Closed-form bounds for benzocyclooctatetraene in the Hubbard model

The molecule is C₁₂H₁₀, with the SMILES C1=CC=Cc2ccccc2C=C1. Its 12 carbons, numbered in that order, have one π orbital each, and the 13 bonds are 1–2–…–12, 1–12 and 5–10. The Hamiltonian is H = −t Σ hᵢⱼ + U Σ nᵢ↑nᵢ↓, where hᵢⱼ = Σσ (c†ᵢσ cⱼσ + h.c.) hops along a bond. Here t = 1 and U = 1, so energies are in units of t.

We bracket E₀, the lowest energy of this finite lattice model with 12 π electrons, from the bond graph and its spectrum. Working figures are rounded, while bounds come from interval arithmetic.

Bounds are rounded outwards (lower ones down, upper ones up), and working figures to the nearest. Gaps and percentages come from the printed bounds.

The graph is bipartite, with the six atoms 1, 3, 5, 7, 9 and 11 on one sublattice and six on the other, so by Lieb's theorem the ground state has spin 0. Its adjacency matrix A has no zero eigenvalues, and the eigenvalues are ±x, where y = x² solves y⁶ − 13y⁵ + 62y⁴ − 136y³ + 137y² − 51y + 1 = 0. So x = 2.2831, 1.7519, 1.5140, 1.2514, 0.9164 and 0.1440. Dropping the repulsion gives E₀ ≥ −2Σx ≥ −15.722.

At half filling the repulsion equals 0.5Σ(nᵢ − 1)². Shared equally among each atom's bonds, it leaves 13 dimers, whose lowest states are singlets at w/2 − √(w²/4 + 4), with w the mean of 1/degree over the two ends.

degrees | bonds | w | energy ≥
2 and 2 | 8 | 1/2 | −1.7656
2 and 3 | 4 | 5/12 | −1.8025
3 and 3 | 1 | 1/3 | −1.8403

These add up to −23.1751, worse than dropping the repulsion. Give each atom all of its repulsion and half of each hop. Its d neighbours act as one orbital with hopping √d/2, so that star's lowest energy is 0.25 − √(0.0625 + d). With 10 of degree 2 and two of degree 3, E₀ ≥ −10×1.1862 − 2×1.5000 = −14.8620.

Langer and Mattis's bound splits H − 3 by spin, into two copies of Tσ + 0.25Σsᵢ(nᵢσ − ½), where Tσ is one spin's hopping and sᵢ = 2nᵢ,−σ − 1 = ±1 is conserved. With s the diagonal matrix of those signs, each is at least −½tr√(A² + 0.0625 − 0.25(As + sA)). Changing sign on one sublattice reverses only the last term, so by concavity it can be dropped:
E₀ ≥ 3 − tr√(A² + 0.0625) ≈ 3 − 2(2.2967 + 1.7696 + 1.5345 + 1.2761 + 0.9499 + 0.2885) = −13.2306, and the certified bound is E₀ ≥ −13.231.

From above, the free determinant has double occupancy 1/4 on each atom, so E₀ ≤ 3 − 2Σx ≤ −12.721.

The free determinant Φ can also be mixed with Σ(nᵢ↑ − ½)(nᵢ↓ − ½)Φ. Φ's bond orders pᵢⱼ = (sign A)ᵢⱼ are 0.799 (1–2), 0.441 (1–12), 0.825 (3–4), 0.366 (4–5), 0.657 (5–6), 0.556 (5–10), 0.620 (6–7) and 0.688 (7–8) up to symmetry. Before rounding, they have Σp⁴ = 2.500 over all pairs and Σp³ = 3.443 over bonds. By Wick's theorem the new state has norm² v = (12 + 2×2.500)/16 = 1.063, and lies (15.722 + 2×3.443)/(4v) = 5.317 above Φ. This two-state mixture has about −12.722 + 2.6585 − √(2.6585² + v), and gives E₀ ≤ −12.914.

With the two-state mixture, −13.231 ≤ E₀ ≤ −12.914, a gap of 2.5% of that state's binding energy from separate atoms. Redoing the closed-form constructions at other U gives:

U | E₀ ≥ | ≤ free determinant | ≤ two-state mixture | gap to the best of these
0.25 | −15.012 | −14.971 | −14.983 | 0.19%
0.5 | −14.371 | −14.221 | −14.270 | 0.71%
2 | −11.331 | −9.721 | −10.426 | 8.7%
3 | −9.811 | −6.721 | −8.140 | 21%
4 | −8.586 | −3.721 | −5.968 | 44%